The transverse-field Ising model on a 13-site fragment of the triangular lattice, at Γ = 0.5

With Pauli matrices on 13 sites, H = C − Γ Σ Xᵢ and C = Σ J ZᵢZⱼ over 24 bonds:
J = 1 on 1–3, 1–4, 2–3, 2–6, 3–4, 3–6, 3–7, 4–5, 4–7, 4–8, 5–8, 6–7, 6–9, 6–10, 7–8, 7–10, 7–11, 8–11, 8–12, 9–10, 10–11, 10–13, 11–12, 11–13
Bound the lowest energy E₀.

Bounds are rounded outwards (lower ones down, upper ones up), and the values g(b) are rounded down before they are summed. Errors come from the printed bounds.

C is least, −12, in 2 configurations, such as {3,4,6,8,10,11} down, which frustrates 3–4, 3–6, 4–8, 6–10, 8–11, 10–11. So −12 − 13×0.5 = −18.5 ≤ E₀ ≤ −12. Give each site half of its bonds' energy, of size at most ½Σ|J|. Xᵢ anticommutes with that, so E₀ ≥ −6×√(0.5² + 1²) − 6×√(0.5² + 2.5²) − √(0.5² + 3²) ≥ −25.047. That ignores frustration. Sharing out only 0.15C, and bounding the rest by C's minimum, E₀ ≥ −0.85×12 − 6×√(0.5² + 0.15²) − 6×√(0.5² + 0.375²) − √(0.5² + 0.45²) ≥ −17.755.

No off-diagonal element is positive, so E₀ ≥ min Hψ/ψ over configurations, for any ψ > 0 (Barta). Take ψ = r^(C/2) with r = 0.652. If flipping site i raises C by 2bᵢ, then Hψ/ψ = Σ g(bᵢ) with g(b) = −b/2 − 0.5×0.652ᵇ, which is at least −3.039 at b = 6, −2.559 at 5, −2.091 at 4, −1.639 at 3, −1.213 at 2, −0.826 at 1, −0.5 at 0, −0.267 at −1, −0.177 at −2, −0.304 at −3, −0.767 at −4, −1.744 at −5, −3.509 at −6. The worst configuration at each value of C:
C | configurations | down spins of the worst | Hψ/ψ
−12 | 2 | {3,4,6,8,10,11} | g(6) + 6g(2) + 6g(1) ≥ −15.273
−10 | 48 | {3,4,6,8,10} | g(4) + 2g(3) + 4g(2) + 3g(1) + 2g(0) + g(−1) ≥ −13.966
−8 | 348 | {1,3,4,6,8,10,11} | g(6) + 5g(2) + 4g(1) + 2g(−1) + g(−2) ≥ −13.119
−6 | 880 | {3,8,10} | 3g(5) + 7g(0) + 3g(−1) ≥ −11.978
−4 | 1134 | {3,4,6,8} | 2g(3) + 4g(2) + 2g(1) + 2g(0) + g(−2) + 2g(−3) ≥ −11.567
−2 | 1296 | {3,6,8} | g(5) + 2g(3) + g(2) + 5g(0) + g(−1) + g(−2) + 2g(−3) ≥ −10.602
0 | 1386 | {3,4,6,7,8,10,11} | 6g(2) + 6g(−1) + g(−6) ≥ −12.389
2 | 1056 | {3,4,6} | 2g(3) + 2g(2) + g(1) + 3g(0) + 2g(−2) + 2g(−3) + g(−5) ≥ −10.736
4 | 810 | {1,3,4,6,7,8,10,11} | 5g(2) + 4g(−1) + g(−2) + 2g(−3) + g(−6) ≥ −11.427
6 | 528 | {1,5,6} | g(5) + 2g(2) + 2g(0) + 2g(−1) + 2g(−2) + 2g(−3) + g(−4) + g(−5) ≥ −9.992
8 | 282 | {1,2,5,9} | 4g(2) + 3g(−1) + 2g(−2) + 2g(−3) + g(−5) + g(−6) ≥ −11.868
10 | 240 | {2,4} | g(5) + g(2) + 2g(0) + g(−1) + 3g(−2) + 2g(−3) + g(−4) + 2g(−5) ≥ −10.433
12 | 90 | {1,2,5} | 3g(2) + 2g(−1) + 3g(−2) + 2g(−3) + 2g(−5) + g(−6) ≥ −12.309
14 | 48 | {3} | g(5) + 2g(0) + 4g(−2) + 2g(−3) + g(−4) + 3g(−5) ≥ −10.874
16 | 30 | {1,2} | 2g(2) + g(−1) + 4g(−2) + 2g(−3) + 3g(−5) + g(−6) ≥ −12.75
20 | 12 | {1} | g(2) + 5g(−2) + 2g(−3) + 4g(−5) + g(−6) ≥ −13.191
24 | 2 | {} | 6g(−2) + 6g(−5) + g(−6) ≥ −15.035
So Barta's bound is E₀ ≥ −15.273.

The eigenvector certifies −13.18530 ≤ E₀ ≤ −13.18529. It has mean X ≈ 0.37, and weight ≈ 0.57 on the 2 minima of C. Optimized Barta and Rayleigh bounds, with sizes counted after symmetry, and errors from that upper end relative to the 1.18529 that it gains below −12:
  log ψ ∝ C (1 parameter): −15.264 (175%) and −12.463 (61%)
  a weight per bond (3 parameters): −13.964 (66%) and −12.860 (27%)
  + ZᵢZⱼ at distance 2 (8 parameters, 0.1 s): −13.304 (10%) and −13.158 (2.3%)
  + all ZᵢZⱼ (11 parameters, 0.1 s): −13.278 (7.8%) and −13.158 (2.3%)
  + any function of each bᵢ (18 parameters, 0.4 s): −13.224 (3.3%) and −13.172 (1.1%)
Minimizing ⟨H⟩ subject only to ⟨O†O⟩ ≥ 0 needs no enumeration. It gives −14.038 (72%; 36 moments) with O spanned by 1 and single Paulis, −13.700 (43%; 80 moments) with bond ZZ too and −13.201 (1.3%; 525 moments, 2 s) with all bond strings.

The two simple lower bounds at other fields, each retuned, with wC shared out among the sites and the rest bounded by C's minimum:
Γ | w | anticommutation ≥ | r | Barta ≥ | E₀ ≤
0.25 | 0.05 | −14.90 | 0.57 | −13.36 | −12.28
1 | 0.3 | −23.51 | 0.741 | −19.91 | −16.93
3 | 0.85 | −46.51 | 0.8707 | −42.63 | −40.64
10 | 1 | −132.59 | 0.9537 | −131.32 | −130.56